Three proposed lower bounds for masses 1, 1 and ∞ and charges −1, −1/2 and 3/2

In the 3D continuum (ħ = 1), three particles with masses 1, 1 and ∞ and charges −1, −1/2 and 3/2 have
H = p₁²/2 + p₂²/2 + 1/(2r₁₂) − 3/(2r₁₃) − 3/(4r₂₃).
E is the bottom of the spectrum, with particle 3 fixed, with no exchange symmetry imposed.
Test these claims.
(a) Particle 1 has at least −9/8, and screens particle 2's attraction from 3/4 to 1/4, so E ≥ −9/8 − 1·(1/4)²/2.
(b) The exact ground state has ⟨1/r₁₂⟩ ≥ 1/(⟨r₁₃⟩ + ⟨r₂₃⟩), and 1s orbitals have ⟨r⟩ = 1 and 2, so E ≥ −45/32 + (1/2)/(1 + 2).
(c) In the bare ground state ⟨r₁₂⟩ = 185/81, so Cauchy–Schwarz bounds 1/(2r₁₂) by (1/2)/(185/81) times its projector, and E ≥ −45/32 + (1/2)/(185/81).

Final and intermediate bounds are rounded outwards (lower ones down, upper ones up) unless marked otherwise, with their coefficients rounded in the safe direction. The gap comes from the printed bounds.

1. A trial state. Any state's mean energy bounds E from above. Put r₁₂ = x + y, r₁₃ = x + z, r₂₃ = y + z, with volume r₁₂r₁₃r₂₃ dx dy dz. For the weight exp(−αx − βy − γz), let Π = αβγ. In units of 1/Π³, the overlap (the integral of 1) is 2(α + β + γ)(αβ + αγ + βγ) − 4Π, and the integral of 1/r₁₂ is 2α²β² + (α + β + γ)Π. By parts, ψ = e^(−F) has ⟨p²⟩ = ⟨∇²F⟩/2. Take ψ = exp(−7r₁₃ − 3r₂₃/2).
ψ² has (α, β, γ) = (14, 3, 17), Π = 714 and overlap 2·34·331 − 4·714 = 19652. 1/r₁₂ gives 2·42² + 24276 = 27804, 1/r₁₃ gives 2·238² + 24276 = 137564 and 1/r₂₃ gives 2·51² + 24276 = 29478.
Then p₁² gives 7·137564 = 962948 and p₂² gives (3/2)·29478 = 44217. The kinetic energy is (1/2)·962948 + (1/2)·44217 = 1007165/2 and the net attraction is −(1/2)·27804 + (3/2)·137564 + (3/4)·29478 = 429105/2.
Multiplying the exponents by λ gives ⟨H⟩ ≤ 25.625λ² − 10.9175λ. At λ ≈ 0.2130, E ≤ −10.9175²/(4·25.625) ≤ −1.1628.

2. A bound that holds. Without 1/(2r₁₂) the ground state is exp(−3r₁₃/2 − 3r₂₃/4), at −9/8 − 9/32 = −45/32, and the next level is 27/128 higher. The bare ground state has ⟨r₁₂⟩ = 3/3 + 3/(3/2) − (3·(3/2)² + 7·(3/2)·(3/4) + 3·(3/4)²)/(2·(9/4)³) = 185/81, so by Cauchy–Schwarz 1/(2r₁₂) is at least (1/2)/(185/81) times its projector. That lifts this one state and leaves the next level where it is.
E ≥ −45/32 + min((1/2)/(185/81), 27/128) = −153/128 ≥ −1.1954.

3. The claims.
(a) comes to −1.1563 (rounded down), and is false: the trial state lies at least 0.0065 below it. By Newton's theorem 1/(2r₂₃) is the most that a spherical cloud can repel, so this is an upper bound.
(b) comes to −1.2395 (rounded up). That's true, as E ≥ −1.1954, but the argument fails. Those radii belong to the bare orbitals, and nothing here bounds the exact state's.
(c) comes to about −1.1873, which the bounds here don't decide. The argument fails. States orthogonal to the bare one get no repulsion from the projector, and start 27/128 higher, which is less than (1/2)/(185/81) ≈ 0.2189.

Result: −1.1954 ≤ E ≤ −1.1628. The gap is 2.8% of the trial state's total binding, 1.1628.